Order of two Bloch levels at X in a tetragonal lattice with space group P4mm

A particle in the infinite continuum has H = −∇² + V, with

V = 0.8 C₁ + 0.8 C₂ + 0.6 C₃
C₁ = cos z
C₂ = sin z
C₃ = cos x sin z + cos y sin z

The coordinates are the phases bᵢ·r of the cell's reciprocal basis, so ∇² = ∂x² + ∂y² + 1.5∂z², with energies in units of ħ²b₁²/2m. Reciprocal vectors G = (h, j, l) have integer entries, and |G|² = h² + j² + 1.5l².

At Bloch vector k = (1/2, 0, 0), sector A is even under (x, y, z) → (−x, y, z) and (−x, −y, z). Sector B is even under (x, −y, z), and odd under (−x, y, z). Bound their lowest levels, E_A and E_B, and Δ = E_B − E_A.

Bounds are rounded outwards (lower ones down, upper ones up). Percentages, and bounds on Δ for this V, come from the printed numbers.

Term by term V ≥ −(0.8×1 + 0.8×1 + 0.6×2) = −2.8, and subdividing the cell proves V ≥ v = −2.16.

Sector A has symmetrized waves of kinetic energy 0.25, 1.25, 1.75, …, of which eleven are needed.

function | kinetic energy t | mean square
f₁ = cos(x/2) | 0.25 | 1/2
f₂ = cos(x/2) cos y | 1.25 | 1/4
f₃ = cos(x/2) cos z | 1.75 | 1/4
f₄ = cos(x/2) sin z | 1.75 | 1/4
f₅ = cos(3x/2) | 2.25 | 1/2
f₆ = cos(x/2) cos y sin z | 2.75 | 1/8
f₇ = cos(3x/2) sin z | 3.75 | 1/4
f₈ = cos(x/2) cos 2z | 6.25 | 1/4
f₉ = cos(x/2) sin 2z | 6.25 | 1/4
f₁₀ = cos(x/2) cos y cos 2z | 7.25 | 1/8
f₁₁ = cos(3x/2) cos 2z | 8.25 | 1/4

C₁f₁ = f₃
C₂f₁ = f₄
C₃f₁ = (1/2) f₄ + f₆ + (1/2) f₇
Vf₁ = 0.8 f₃ + 1.1 f₄ + 0.6 f₆ + 0.3 f₇
C₁f₄ = (1/2) f₉
C₂f₄ = (1/2) f₁ − (1/2) f₈
C₃f₄ = (1/4) f₁ + (1/2) f₂ + (1/4) f₅ − (1/4) f₈ − (1/2) f₁₀ − (1/4) f₁₁
Vf₄ = 0.55 f₁ + 0.3 f₂ + 0.15 f₅ − 0.55 f₈ + 0.4 f₉ − 0.3 f₁₀ − 0.15 f₁₁

So f₁ has energy θ = 0.25, and squared couplings (after normalization) w₃ = 0.8²/2 = 0.32, w₄ = 1.1²/2 = 0.605, w₆ = 0.6²/4 = 0.09 and w₇ = 0.3²/2 = 0.045. Orthogonal to f₁ and f₄, H ≥ t + v ≥ 1.25 − 2.16 = −0.91. So E = −0.97 is a lower bound if the Schur complement of H − E on f₁ and f₄ is nonnegative. Each other function lowers that by at most the product of its couplings over t + v − E, which leaves 1/2 × [[a, b], [b, c]], with
a = 1.22 − 0.32/0.56 − 0.09/1.56 − 0.045/2.56 ≥ 0.573
c = 1.36 − 0.045/0.06 − 0.0225/1.06 − 0.23125/5.06 − 0.0225/6.06 − 0.01125/7.06 ≥ 0.537
b = 0.55
As a > 0 and ac ≥ b², E_A ≥ −0.97. From above, f₁ + u f₄ has energy (0.25 + 1.1 u + 0.875 u²)/(1 + 0.5 u²), and u = −0.6 gives E_A ≤ −0.08.

Sector B starts at t = 0.25, 1.25, 1.75, …, of which nine are needed.

function | t | mean square
g₁ = sin(x/2) | 0.25 | 1/2
g₂ = sin(x/2) sin z | 1.75 | 1/4
g₃ = sin(x/2) cos z | 1.75 | 1/4
g₄ = sin(x/2) cos y sin z | 2.75 | 1/8
g₅ = sin(3x/2) sin z | 3.75 | 1/4
g₆ = sin(x/2) sin 2z | 6.25 | 1/4
g₇ = sin(x/2) cos 2z | 6.25 | 1/4
g₈ = sin(x/2) cos y sin 2z | 7.25 | 1/8
g₉ = sin(3x/2) sin 2z | 8.25 | 1/4

C₁g₁ = g₃
C₂g₁ = g₂
C₃g₁ = −(1/2) g₂ + g₄ + (1/2) g₅
Vg₁ = 0.5 g₂ + 0.8 g₃ + 0.6 g₄ + 0.3 g₅
C₁g₃ = (1/2) g₁ + (1/2) g₇
C₂g₃ = (1/2) g₆
C₃g₃ = −(1/4) g₆ + (1/2) g₈ + (1/4) g₉
Vg₃ = 0.4 g₁ + 0.25 g₆ + 0.4 g₇ + 0.3 g₈ + 0.15 g₉

Here θ = 0.25, and w₂ = 0.5²/2 = 0.125, w₃ = 0.8²/2 = 0.32, w₄ = 0.6²/4 = 0.09 and w₅ = 0.3²/2 = 0.045. Keeping g₁ and g₃, with E = −0.92 below 1.25 − 2.16:
a = 1.17 − 0.125/0.51 − 0.09/1.51 − 0.045/2.51 ≥ 0.847
c = 1.335 − 0.11125/5.01 − 0.0225/6.01 − 0.01125/7.01 ≥ 1.307
b = 0.4
As a > 0 and ac ≥ b², E_B ≥ −0.92. From above, g₁ + u g₃ has energy (0.25 + 0.8 u + 0.875 u²)/(1 + 0.5 u²), and u = −0.47 gives E_B ≤ 0.07.

So far −0.84 ≤ Δ ≤ 1.04, which leaves the order open. Now let P project on a sector's n functions of least kinetic energy, listed above or not. Ritz's upper bound ignores the rest. Schur's lower bound keeps the couplings to them, but lowers V to −2.16 among them. Aronszajn's lowers W = V + 2.16 ≥ 0 to WP(PWP)⁻¹PW, and also bounds the second level, which Temple's inequality needs.

sector | n | Ritz (upper) | Schur | Aronszajn | Temple | (upper − best lower)/splitting | time
A | 1 | 0.25 | −1.13 | −0.92 | no bound | 477% | 4 ms
A | 4 | −0.22 | −0.47 | −0.39 | −1.02 | 69% | 4 ms
A | 10 | −0.283 | −0.317 | −0.313 | −0.430 | 12% | 5 ms
A | 22 | −0.3043 | −0.3064 | −0.3063 | −0.3180 | 0.82% | 6 ms
A | 51 | −0.30569 | −0.30591 | −0.30590 | −0.30813 | 0.086% | 10 ms
A | 115 | −0.30587044 | −0.30587089 | −0.30587088 | −0.30588031 | 0.00018% | 29 ms
B | 1 | 0.25 | −0.92 | −0.92 | no bound | 477% | 4 ms
B | 4 | 0.00 | −0.19 | −0.16 | −1.74 | 65% | 5 ms
B | 10 | −0.052 | −0.065 | −0.064 | −0.110 | 4.9% | 6 ms
B | 22 | −0.0596 | −0.0612 | −0.0611 | −0.0699 | 0.61% | 6 ms
B | 51 | −0.060746 | −0.060788 | −0.060787 | −0.061286 | 0.017% | 12 ms
B | 115 | −0.06078115 | −0.06078122 | −0.06078122 | −0.06078253 | 2.9×10⁻⁵% | 31 ms

Hence 0.24508922 ≤ Δ ≤ 0.24508973, and A is lower. Among all the levels at this k (uncertified), E_A is band 1 and E_B is band 2.

First-order perturbation theory gives Δ = 0, missing the splitting. Second order gives 0.25 − 0.925/1.5 − 0.09/2.5 − 0.045/3.5 ≈ −0.416 for A, which is provably too low, by about 45% of |Δ|. For B it gives 0.25 − 0.445/1.5 − 0.09/2.5 − 0.045/3.5 ≈ −0.096, which is provably too low, by about 14% of |Δ|.

With λV in place of V, the two unrounded second-order sums predict Δ ≈ 0.32 λ².

λ | predicted | certified Δ
−1 | 0.320 | [0.245, 0.246]
0.25 | 0.0200 | [0.0195, 0.0196]
0.5 | 0.0800 | [0.0734, 0.0735]
1 | 0.320 | [0.245, 0.246]
2 | 1.28 | [0.674, 0.675]
4 | 5.12 | [1.45, 1.46]